The third heavy-hole miniband of a Ge/SiGe superlattice with eight layers in 23.8 nm

At zero in-plane momentum, a heavy hole's envelope u(z) has H = −(d/dz) p (d/dz) + V, with p = (38.1/m) meV nm² for a relative mass m. These model layers repeat without end:

layer | material | d (nm) | V (meV) | m
1 | Si0.3Ge0.7 | 2 | 210 | 0.22
2 | Ge | 5 | 0 | 0.2
3 | Si0.15Ge0.85 | 1 | 100 | 0.21
4 | Si0.3Ge0.7 | 1.5 | 210 | 0.22
5 | Ge | 7 | 0 | 0.2
6 | Si0.3Ge0.7 | 0.8 | 210 | 0.22
7 | Ge | 5 | 0 | 0.2
8 | Si0.15Ge0.85 | 1.5 | 100 | 0.21

Enclose miniband 3 for all Bloch vectors, in meV.

All bounds are rounded outwards (lower ones down, upper ones up). Widths, gaps and percentages come from the printed bounds.

A free (Neumann) cut lets u jump, so it can only lower the levels. A hard (Dirichlet) one forces u = 0, and can only raise them. Neither leaves any dependence on the Bloch vector. Cutting all eight interfaces leaves boxes with levels V + p(jπ/d)², from j = 0 if free and j = 1 if hard. Here p ≈ 173.2, 190.5, 181.43, 173.2, 190.5, 173.2, 190.5, 181.43 and pπ²/d² ≈ 427, 75.2, 1791, 760, 38.4, 2671, 75.2, 796. Rounded outwards, the free levels start 0, 0, 0, 38 and the hard ones 39, 76, 76, 154.

Cutting through the middles of layers 1, 4 and 6 leaves three wells.

between layers | lowest free levels ≥ | lowest hard levels ≤
1 and 4 | 31.1, 114.8 | 38.1, 149.1
4 and 6 | 16.4, 70.0 | 28.8, 114.9
6 and 1 | 25.4, 105.8 | 40.8, 154.4

Sorted, these put miniband 3 in [31.1, 40.8] and miniband 4 above 70.0, which proves a gap between them.

Each level is certified by a count. A layer's solution with end values u and w gives ⟨H − E⟩ = a(u² + w²) − 2buw, where q = √(|E − V|/p), a = pq cot qd and b = pq/sin qd (hyperbolic if E < V). Adding these forms gives an exact Schur complement, a cyclic matrix in which neighbouring interfaces couple by −b (the last by +b if u is antiperiodic). So the levels below E number Σ ⌊qd/π⌋, over layers with E > V, plus that matrix's negative pivots (Wittrick–Williams).

By Floquet theory the bottom of miniband 3 is the third periodic level. At E = 34.6, with p and q unrounded in the later columns:

layer | E − V | q | qd | a | b
1 | −175.4 | 1.0064 | 2.013 | 180.62 | 47.42
2 | 34.6 | 0.4262 | 2.131 | −50.91 | 95.83
3 | −65.4 | 0.6004 | 0.600 | 202.72 | 170.97
4 | −175.4 | 1.0064 | 1.510 | 192.19 | 80.99
5 | 34.6 | 0.4262 | 2.983 | −508.41 | 514.85
6 | −175.4 | 1.0064 | 0.805 | 261.35 | 194.75
7 | 34.6 | 0.4262 | 2.131 | −50.91 | 95.83
8 | −65.4 | 0.6004 | 0.901 | 152.01 | 106.03

From the interface before layer 1, the diagonal is 332.63, 129.71, 151.81, 394.91, −316.22, −247.06, 210.44, 101.10 and the corner entry −106.03. These rounded entries have pivots 333, 123, 77.1, 15.9, −730, 116, −116, 1.8, of the same signs as the exact ones, so the count is 0 + 2 = 2 and the bottom is above 34.6.

The top of miniband 3 is the third antiperiodic level. At E = 36.5:

layer | E − V | q | qd | a | b
1 | −173.5 | 1.0009 | 2.002 | 179.78 | 47.70
2 | 36.5 | 0.4377 | 2.189 | −59.26 | 102.30
3 | −63.5 | 0.5916 | 0.592 | 202.12 | 171.26
4 | −173.5 | 1.0009 | 1.501 | 191.45 | 81.28
5 | 36.5 | 0.4377 | 3.064 | −1073.31 | 1076.55
6 | −173.5 | 1.0009 | 0.801 | 260.88 | 194.96
7 | 36.5 | 0.4377 | 2.189 | −59.26 | 102.30
8 | −63.5 | 0.5916 | 0.887 | 151.15 | 106.42

From the interface before layer 1, the diagonal is 330.93, 120.52, 142.86, 393.57, −881.86, −812.43, 201.62, 91.89 and the corner entry 106.42. These rounded entries have pivots 331, 114, 50.8, −184, −846, 558, 133, −2.1, of the same signs as the exact ones, so the count is 0 + 3 = 3 and the top is below 36.5.

Bisecting on the same count gives the levels for each choice of cut:

cut at | bottom ≥ | top ≤ | excess over the last row's width | time
every interface | 0 | 76 | 4243% | –
every barrier | 31.1 | 40.8 | 454% | 0.5 s
middle of layer 1 only | 34.67 | 37.15 | 42% | 0.1 s on average
middle of layer 2 only | 34.6 | 84.4 | 2746% | –
middle of layer 3 only | 34.61 | 44.09 | 442% | –
middle of layer 4 only | 34.49 | 36.48 | 14% | –
middle of layer 5 only | 34.5 | 83.4 | 2694% | –
middle of layer 6 only | 34.50 | 40.37 | 235% | –
middle of layer 7 only | 34.4 | 81.7 | 2603% | –
middle of layer 8 only | 34.54 | 40.96 | 267% | –
no cut | 34.68 | 36.43 | – | 0.1 s

The free cut in layer 4 loses about 0.19 at the bottom. Adding γu² just after it and subtracting γu² just before it changes nothing in the uncut crystal, but makes the bound 34.67 at γ = 500, 34.68 at γ = 1000 and 34.67 at γ = 2000 meV nm. These γ are chosen from the uncut crystal's edge state, as about half, once and twice its p(du/dz)/u ≈ 1004 there.

With no cut, the bottom is also at most 34.69 and the top at least 36.42, so the width lies in [1.73, 1.75]. Miniband 2 ends in [34.45, 34.46], so the gap below lies in [0.22, 0.24]. Miniband 4 starts in [84.99, 85.00], so the gap above lies in [48.56, 48.58].